NH₃⁹⁺ as a butterfly: a lower bound from the local energy of a combination of Slater functions

An electron moves around these fixed nuclei, with positions (x, y, z) in bohr:
  1: charge 7 at (0, 0.002, −0.001)
  2: charge 1 at (0, −0.398, −0.001)
  3: charge 1 at (0.3, −0.198, 0.179)
  4: charge 1 at (−0.3, −0.198, 0.179)
E is the ground-state energy. In atomic units, without the constant repulsion between the nuclei, H = −∇²/2 + V, where V is the sum over the nuclei of −(charge)/(distance from the nucleus). Write Δ for ∇².
A variational calculation with many Gaussians gives E ≈ −31.995 (computed). The task is to prove a lower bound without a basis set.

Terms that are alike share a coefficient, and are written as sums:
  Σ is over all the nuclei
  Σ_A is over nucleus 1
  Σ_B is over nucleus 2
  Σ_C is over nuclei 3 and 4
  Σ_K is over the pair (1, 2), 0.40 apart
  Σ_L is over the pairs (1, 3) and (1, 4), 0.40 apart
  Σ_M is over the pairs (2, 3) and (2, 4), 0.40 apart
  Σ_T is over the triples (1, 2, 3) and (1, 2, 4)
Inside a sum, a, b and d are the electron's distances from the first, second and third nucleus. So |∇a| = 1 and Δa = 2/a, and c = ∇a·∇b is the cosine of the angle between the directions to the two nuclei. Also r² = x² + y² + z².

For a positive function P, which may have cusps but no kink across a surface, the local energy of φ = P is
  W = Hφ/φ = V − ΔP/(2P).
For any state ψ, integration by parts gives ⟨ψ|H − W|ψ⟩ = ∫|∇ψ − ψ∇φ/φ|²/2 ≥ 0, so E ≥ inf W (Barta's inequality). If P is a linear combination of fixed functions, W ≥ a given bound is one linear constraint on the coefficients for each point, so the best bound comes from linear programs, and needs no integrals. Only a few constraints are active. Adding a multiple of f to P changes W at the rate ((V − W)f − Δf/2)/P. The sum of these rates, weighted by the active constraints' Lagrange multipliers, is the rate at which the best bound starts to change, so it gives the coefficient's sign. The exception is an f that outgrows P far away, as a negative coefficient would then make P negative. Limits are for ε → 0⁺. Where W diverges, the constraint is that its leading coefficient is not negative, and the rates are those of that coefficient. The rates use the printed coefficients. Multipliers and optimized values are only computed. The multipliers add up to 1, apart from those where W diverges, and negligible ones are left out. “Proved” means that P > 0 and W ≥ the bound were verified for all configurations by interval arithmetic on boxes, with 1/r as a coordinate far away, and with each pole bounded through its coefficient. Proved bounds are rounded down, and the gaps and their percentages come from the bounds and E as printed.

Far away, W tends to −k²/2 if P falls off as exp(−kr), so the bound can only approach E if k ≤ √(−2E) ≈ 8.00. Start with equal orbitals on all the nuclei, P = Σ(exp(−7.3a)). At a nucleus, W has a pole with coefficient 7.3/P minus the charge. For one nucleus of each kind:
  nucleus 1: P ≈ 1.159, coefficient −0.701
  nucleus 2: P ≈ 1.159, coefficient 5.299
  nucleus 3: P ≈ 1.118, coefficient 5.530
A negative pole leaves W unbounded below, so this gives no bound.

Each new term comes from a scan of simple ones, with exponents and constants sized from the variational calculation. Every candidate in turn is added, with all the coefficients roughly optimized, and is set aside if that fails or makes them very large. One of the rest is picked by how close its bound comes to the computed E, with a penalty for a long formula. The other candidates shown are sampled afterwards, favouring those that gain, but leaving out any that beat it or nearly tie. Pairs of the candidates shown are tried too, though some may be skipped. A pair is kept only if it looks clearly better than those tried that include the term picked and have no tiny coefficient. The search also tries dropping a term that it added earlier. These tries are reported only when they are adopted.

Round 1. About 120 candidates are tried for a term βf, including these:
  f = Σ_B(a² exp(−7.3a)), Δf = Σ_B((6 − 43.8a + 53.29a²) exp(−7.3a)). It outgrows P far away, so β ≥ 0.
  f = Σ_M(exp(−1.46a − 5.84b)), Δf = Σ_M((−2.92/a − 11.68/b + 2.1316(17 + 8c)) exp(−1.46a − 5.84b)).
  f = Σ_K(a exp(−7.3b)), Δf = Σ_K((2/a − 14.6a/b + 53.29a − 14.6c) exp(−7.3b)). It outgrows P far away, so β ≥ 0.
  f = Σ_K((b − a) exp(−7.3b)), Δf = Σ_K((−2/a + 2/b − 14.6(b − a)/b + 14.6(c − 1) + 53.29(b − a)) exp(−7.3b)).
  f = Σ_K(exp(−7.3a)/(0.2 + b)), Δf = Σ_K((−14.6/(a(0.2 + b)) + 53.29/(0.2 + b) − 2/(b(0.2 + b)²) + 14.6c/(0.2 + b)² + 2/(0.2 + b)³) exp(−7.3a)).
  f = Σ_K((b² − a²) exp(−10b)), Δf = Σ_K((20a²/b − 60b − 100a² + 40ac + 100b²) exp(−10b)).
With all the coefficients optimized again:
  f | best β | bound
  Σ_B(a² exp(−7.3a)) | no bound
  Σ_M(exp(−1.46a − 5.84b)) | −1.1 | −50
  Σ_K(a exp(−7.3b)) | no bound
  Σ_K((b − a) exp(−7.3b)) | −8.4 | −91
  Σ_K(exp(−7.3a)/(0.2 + b)) | 7.6 | −40
  Σ_K((b² − a²) exp(−10b)) | −40 | −110
Keep Σ_K(exp(−7.3a)/(0.2 + b)), so that P = Σ(exp(−7.3a)) + β Σ_K(exp(−7.3a)/(0.2 + b)).
With β = 8, E ≥ −39.7 is proved, which leaves a gap of 7.7 to the computed E.
At the optimum, the active constraint is:
  (1) (0, 0.1, 0.01), 0.099 from nucleus 1: multiplier 1

Round 2. About 120 candidates are tried for a term γf, including these:
  f = Σ_T((a + b + d) exp(−2.5a − 2.5b − 2.5d)).
  f = y² exp(−7.3√(0.03 + r²))/(0.03 + r²), Δf = (2/(0.03 + r²) − 51.1y²/((0.03 + r²)√(0.03 + r²)) − 14y²/(0.03 + r²)² + 53.29r²y²/(0.03 + r²)² + 36.5r²y²/((0.03 + r²)²√(0.03 + r²)) + 8r²y²/(0.03 + r²)³) exp(−7.3√(0.03 + r²)).
  f = Σ_K(exp(−7.3a)/(0.5 + b)), Δf = Σ_K((−14.6/(a(0.5 + b)) + 53.29/(0.5 + b) − 2/(b(0.5 + b)²) + 14.6c/(0.5 + b)² + 2/(0.5 + b)³) exp(−7.3a)).
  f = Σ_B(a³ exp(−7.3a)), Δf = Σ_B((12a − 58.4a² + 53.29a³) exp(−7.3a)). It outgrows P far away, so γ ≥ 0.
  f = Σ_K((a + b) exp(−3.65a − 3.65b)), Δf = Σ_K((2/a − 7.3(a + b)/a + 2/b − 7.3(a + b)/b − 14.6(1 + c) + 26.645(1 + c)(a + b)) exp(−3.65a − 3.65b)). It outgrows P far away, so γ ≥ 0.
  f = Σ_C(a exp(−7.3a)), Δf = Σ_C((2/a − 29.2 + 53.29a) exp(−7.3a)). It outgrows P far away, so γ ≥ 0.
With all the coefficients optimized again:
  f | rate at (1) | best γ | bound
  Σ_T((a + b + d) exp(−2.5a − 2.5b − 2.5d)) | −0.52 | −0.39 | −39.0
  y² exp(−7.3√(0.03 + r²))/(0.03 + r²) | 1.0 | 2.1 | −39.0
  Σ_K(exp(−7.3a)/(0.5 + b)) | 0.26 | 17 | −35.0
  Σ_B(a³ exp(−7.3a)) | −0.016 | no gain (meaning under about 1% of what is left to gain)
  Σ_K((a + b) exp(−3.65a − 3.65b)) | −0.18 | no gain
  Σ_C(a exp(−7.3a)) | −0.20 | no gain
Keep Σ_K(exp(−7.3a)/(0.5 + b)), so that P = Σ(exp(−7.3a)) + β Σ_K(exp(−7.3a)/(0.2 + b)) + γ Σ_K(exp(−7.3a)/(0.5 + b)).
With γ = 20 and β = −6, E ≥ −35.2 is proved, which leaves a gap of 3.2.

Round 3. About 120 candidates are tried for a term δf, including these:
  f = Σ_L(b² exp(−7.3a)), Δf = Σ_L((6 − 14.6b²/a + 53.29b² − 29.2bc) exp(−7.3a)). It outgrows P far away, so on its own it needs δ ≥ 0.
  f = z exp(−10√(0.1 + r²)), Δf = (100r²z/(0.1 + r²) + 10r²z/((0.1 + r²)√(0.1 + r²)) − 50z/√(0.1 + r²)) exp(−10√(0.1 + r²)).
  f = Σ_A(a² exp(−10a)), Δf = Σ_A((6 − 60a + 100a²) exp(−10a)).
  f = exp(−10√(0.1 + r²)), Δf = (100r²/(0.1 + r²) + 10r²/((0.1 + r²)√(0.1 + r²)) − 30/√(0.1 + r²)) exp(−10√(0.1 + r²)).
  f = z exp(−7.3√(0.1 + r²))/(0.1 + r²), Δf = (−36.5z/((0.1 + r²)√(0.1 + r²)) − 10z/(0.1 + r²)² + 53.29r²z/(0.1 + r²)² + 36.5r²z/((0.1 + r²)²√(0.1 + r²)) + 8r²z/(0.1 + r²)³) exp(−7.3√(0.1 + r²)).
  f = Σ_A(a² exp(−7.3a)), Δf = Σ_A((6 − 43.8a + 53.29a²) exp(−7.3a)). It outgrows P far away, so on its own it needs δ ≥ 0.
With all the coefficients optimized again:
  f | best δ | bound
  Σ_L(b² exp(−7.3a)) | no gain
  z exp(−10√(0.1 + r²)) | 9.0 | −34.6
  Σ_A(a² exp(−10a)) | 5.4 | −34.8
  exp(−10√(0.1 + r²)) | 5.3 | −34.5
  z exp(−7.3√(0.1 + r²))/(0.1 + r²) | 0.40 | −34.6
  Σ_A(a² exp(−7.3a)) | 2.9 | −34.9
Some of their pairs, including the one that looked best, as δf + ηg:
  f | g | best δ, η | bound
  Σ_L(b² exp(−7.3a)) | Σ_A(a² exp(−10a)) | 0.26, 7.2 | −34.8
  Σ_A(a² exp(−10a)) | z exp(−7.3√(0.1 + r²))/(0.1 + r²) | 1.0, 0.38 | −34.6
  exp(−10√(0.1 + r²)) | Σ_A(a² exp(−7.3a)) | 5.1, 0.41 | −34.5
  Σ_L(b² exp(−7.3a)) | z exp(−7.3√(0.1 + r²))/(0.1 + r²) | 2.5, 1.9 | −34.3
Keep Σ_L(b² exp(−7.3a)) and z exp(−7.3√(0.1 + r²))/(0.1 + r²), so that P = Σ(exp(−7.3a)) + β Σ_K(exp(−7.3a)/(0.2 + b)) + γ Σ_K(exp(−7.3a)/(0.5 + b)) + δ Σ_L(b² exp(−7.3a)) + ηz exp(−7.3√(0.1 + r²))/(0.1 + r²).
With η = 2, δ = 2.7, γ = 20 and β = −5.9, E ≥ −34.3 is proved, which leaves a gap of 2.3.
At the optimum, the active constraints are:
  (1) (0.21, −0.05, 0.05), 0.22 from nuclei 1 and 3: multiplier 0.79
  (2) (0, 0.07, −0.21), 0.22 from nucleus 1: multiplier 0.16
  (3) (0, −0.28, 0), 0.12 from nucleus 2: multiplier 0.05

Round 4. So far k = 7.3. Try other values in P = Σ(exp(−ka)) + β Σ_K(exp(−ka)/(0.2 + b)) + γ Σ_K(exp(−ka)/(0.5 + b)) + δ Σ_L(b² exp(−ka)) + ηz exp(−k√(0.1 + r²))/(0.1 + r²), optimizing the coefficients for each:
  k = 5.7: no bound
  k = 6.3: no bound
  k = 6.9: no bound
  k = 7.3: −34.27
  k = 7.5: −34.88
  k = 7.9: −36.34
So k stays at 7.3.

Round 5. About 120 candidates are tried for a term ζf, including these:
  f = Σ_K(exp(−5a − 5b)), Δf = Σ_K((−10/a − 10/b + 50 + 50c) exp(−5a − 5b)).
  f = Σ_C(a³ exp(−7.3a)), Δf = Σ_C((12a − 58.4a² + 53.29a³) exp(−7.3a)). It outgrows P far away, so ζ ≥ 0.
  f = Σ_L((b² − a²) exp(−10b)), Δf = Σ_L((20a²/b − 60b − 100a² + 40ac + 100b²) exp(−10b)).
  f = Σ_C(a exp(−7.3a)).
  f = Σ_B(a² exp(−7.3a)).
  f = z² exp(−10√(0.1 + r²)), Δf = (2 + 100r²z²/(0.1 + r²) + 10r²z²/((0.1 + r²)√(0.1 + r²)) − 70z²/√(0.1 + r²)) exp(−10√(0.1 + r²)).
  f = Σ_A(a exp(−10a)), Δf = Σ_A((2/a − 40 + 100a) exp(−10a)).
With all the coefficients optimized again:
  f | rates at (1), (2), (3) | weighted sum | best ζ | bound
  Σ_K(exp(−5a − 5b)) | −0.058, −0.12, 2.9 | 0.080 | 8.6 | −33.74
  Σ_C(a³ exp(−7.3a)) | −0.017, 0.0070, 0.0093 | −0.012 | no gain
  Σ_L((b² − a²) exp(−10b)) | 0.27, −0.0046, 0.099 | 0.22 | 2.8 | −33.81
  Σ_C(a exp(−7.3a)) | 0.16, −0.047, 0.034 | 0.12 | 2.1 | −34.09
  Σ_B(a² exp(−7.3a)) | 0.00760, 0.00348, −0.141 | −0.00049 | no gain
  z² exp(−10√(0.1 + r²)) | −0.0057, 0.015, −0.0057 | −0.0024 | no gain
  Σ_A(a exp(−10a)) | 0.10, 0.15, 0.025 | 0.10 | 2.9 | −33.98
Keep Σ_K(exp(−5a − 5b)), so that P = Σ(exp(−7.3a)) + β Σ_K(exp(−7.3a)/(0.2 + b)) + γ Σ_K(exp(−7.3a)/(0.5 + b)) + δ Σ_L(b² exp(−7.3a)) + ηz exp(−7.3√(0.1 + r²))/(0.1 + r²) + ζ Σ_K(exp(−5a − 5b)).
With ζ = 8.6, η = 1.5, δ = 1.6, γ = 29.3 and β = −12.9, E ≥ −33.76 is proved, which leaves a gap of 1.8.

So far, P = Σ(exp(−7.3a)) − 12.9 Σ_K(exp(−7.3a)/(0.2 + b)) + 29.3 Σ_K(exp(−7.3a)/(0.5 + b)) + 1.6 Σ_L(b² exp(−7.3a)) + 1.5z exp(−7.3√(0.1 + r²))/(0.1 + r²) + 8.6 Σ_K(exp(−5a − 5b))
gives E ≥ −33.76. The gap is 5.5% of the binding energy, −E.

The search went further. Those steps are left out, as each gained little or was not proved, but they did lead to a better bound. The best one proved is E ≥ −33.57, which leaves a gap of 1.6, and comes from
  P = Σ(exp(−7.3a)) − 12.5 Σ_K(exp(−7.3a)/(0.2 + b)) + 29 Σ_K(exp(−7.3a)/(0.5 + b)) + 2 Σ_L(b² exp(−7.3a)) + 1.5z exp(−7.3√(0.1 + r²))/(0.1 + r²) + 8 Σ_K(exp(−5a − 5b)) − 0.7 Σ_L(a exp(−7.3b)).